Closed-form bounds for a C₂₄H₁₈ hydrocarbon with four hexagons in the Hubbard model

The molecule is C₂₄H₁₈, with the SMILES C=Cc1cccc2ccc3cccc(C=Cc4ccccc4)c3c12. Its 24 carbons, numbered in that order, have one π orbital each, and the 27 bonds are 1–2–…–22, 23–24, 3–24, 7–24, 10–23, 14–23 and 17–22. The Hamiltonian is H = −t Σ hᵢⱼ + U Σ nᵢ↑nᵢ↓, where hᵢⱼ = Σσ (c†ᵢσ cⱼσ + h.c.) hops along a bond. Here t = 1 and U = 2, so energies are in units of t.

We bracket E₀, the lowest energy of this finite lattice model with 24 π electrons, from the bond graph and its spectrum. Working figures are rounded, while bounds come from interval arithmetic.

Bounds are rounded outwards (lower ones down, upper ones up), and working figures to the nearest. Gaps and percentages come from the printed bounds, and a percentage after “at least” is rounded down.

The graph is bipartite, with the 12 atoms 1, 3, 5, 7, 9, 11, 13, 15, 17, 19, 21 and 23 on one sublattice and 12 on the other, so by Lieb's theorem the ground state has spin 0. Its adjacency matrix A has no zero eigenvalues, and the eigenvalues are ±x, where y = x² solves y¹² − 27y¹¹ + 314y¹⁰ − … + 100 = 0. So x = 2.5026, 2.1652, 2.0409, 1.7139, 1.5169, 1.3500, 1.2569, 1 (twice), 0.8750, 0.5326 and 0.4399. Dropping the repulsion gives E₀ ≥ −2Σx ≥ −32.788.

Langer and Mattis's bound splits H − 12 by spin, into two copies of Tσ + 0.5Σsᵢ(nᵢσ − ½), where Tσ is one spin's hopping and sᵢ = 2nᵢ,−σ − 1 = ±1 is conserved. With s the diagonal matrix of those signs, each is at least −½tr√(A² + 0.25 − 0.5(As + sA)). Changing sign on one sublattice reverses only the last term, so by concavity it can be dropped:
E₀ ≥ 12 − tr√(A² + 0.25) ≈ 12 − 2(2.5521 + 2.2222 + 2.1013 + 1.7853 + 1.5972 + 1.4396 + 1.3527 + 2×1.1180 + 1.0078 + 0.7305 + 0.6660) = −23.3814, and the certified bound is E₀ ≥ −23.382.

Counting closed walks avoids the eigenvalues. From tr A² = 54, Jensen's inequality gives E₀ ≥ 12 − 24√(9/4 + 0.25) ≥ −25.948. The graph has 27 bonds, 37 two-bond paths, 52 three-bond paths, seven three-armed stars and four 6-cycles, so tr A⁴ = 2×27 + 4×37 = 202 and tr A⁶ = 2×27 + 12×37 + 6×52 + 12×7 + 12×4 = 942. The Gauss rule with these moments of y = x² has nodes at the roots of 483y² − 2925y + 2516, 1.0381 and 5.0178, with weights 16.6916 and 7.3084. It can only overestimate √(y + 0.25), whose fourth derivative is negative, so E₀ ≥ −23.719, which recovers 87% of the 2.566 that Jensen lost.

From above, the free determinant has double occupancy 1/4 on each atom, so E₀ ≤ 12 − 2Σx ≤ −20.787.

The free determinant Φ can also be mixed with Σ(nᵢ↑ − ½)(nᵢ↓ − ½)Φ. Φ's bond orders pᵢⱼ = (sign A)ᵢⱼ run from 0.421 on 2–3 to 0.902 on 1–2. Before rounding, they have Σp⁴ = 4.571 over all pairs and Σp³ = 6.675 over bonds. By Wick's theorem the new state has norm² v = (24 + 2×4.571)/16 = 2.071, and lies (32.788 + 2×6.675)/(4v) = 5.570 above Φ. This two-state mixture has about −20.788 + 2.785 − √(2.785² + 4v), and gives E₀ ≤ −22.008.

With the two-state mixture, −23.382 ≤ E₀ ≤ −22.008, a gap of 6.2% of that state's binding energy from separate atoms. A matrix-product state of bond dimension 200 reaches −22.416, so at least 29% of that gap is on the upper side. Redoing the closed-form constructions at other U gives:

U | E₀ ≥ | ≤ free determinant | ≤ two-state mixture | gap to the best of these
0.25 | −31.333 | −31.287 | −31.310 | 0.073%
0.5 | −29.965 | −29.787 | −29.879 | 0.29%
1 | −27.482 | −26.787 | −27.137 | 1.3%
3 | −20.183 | −14.787 | −17.141 | 18%
4 | −17.646 | −8.787 | −12.398 | 42%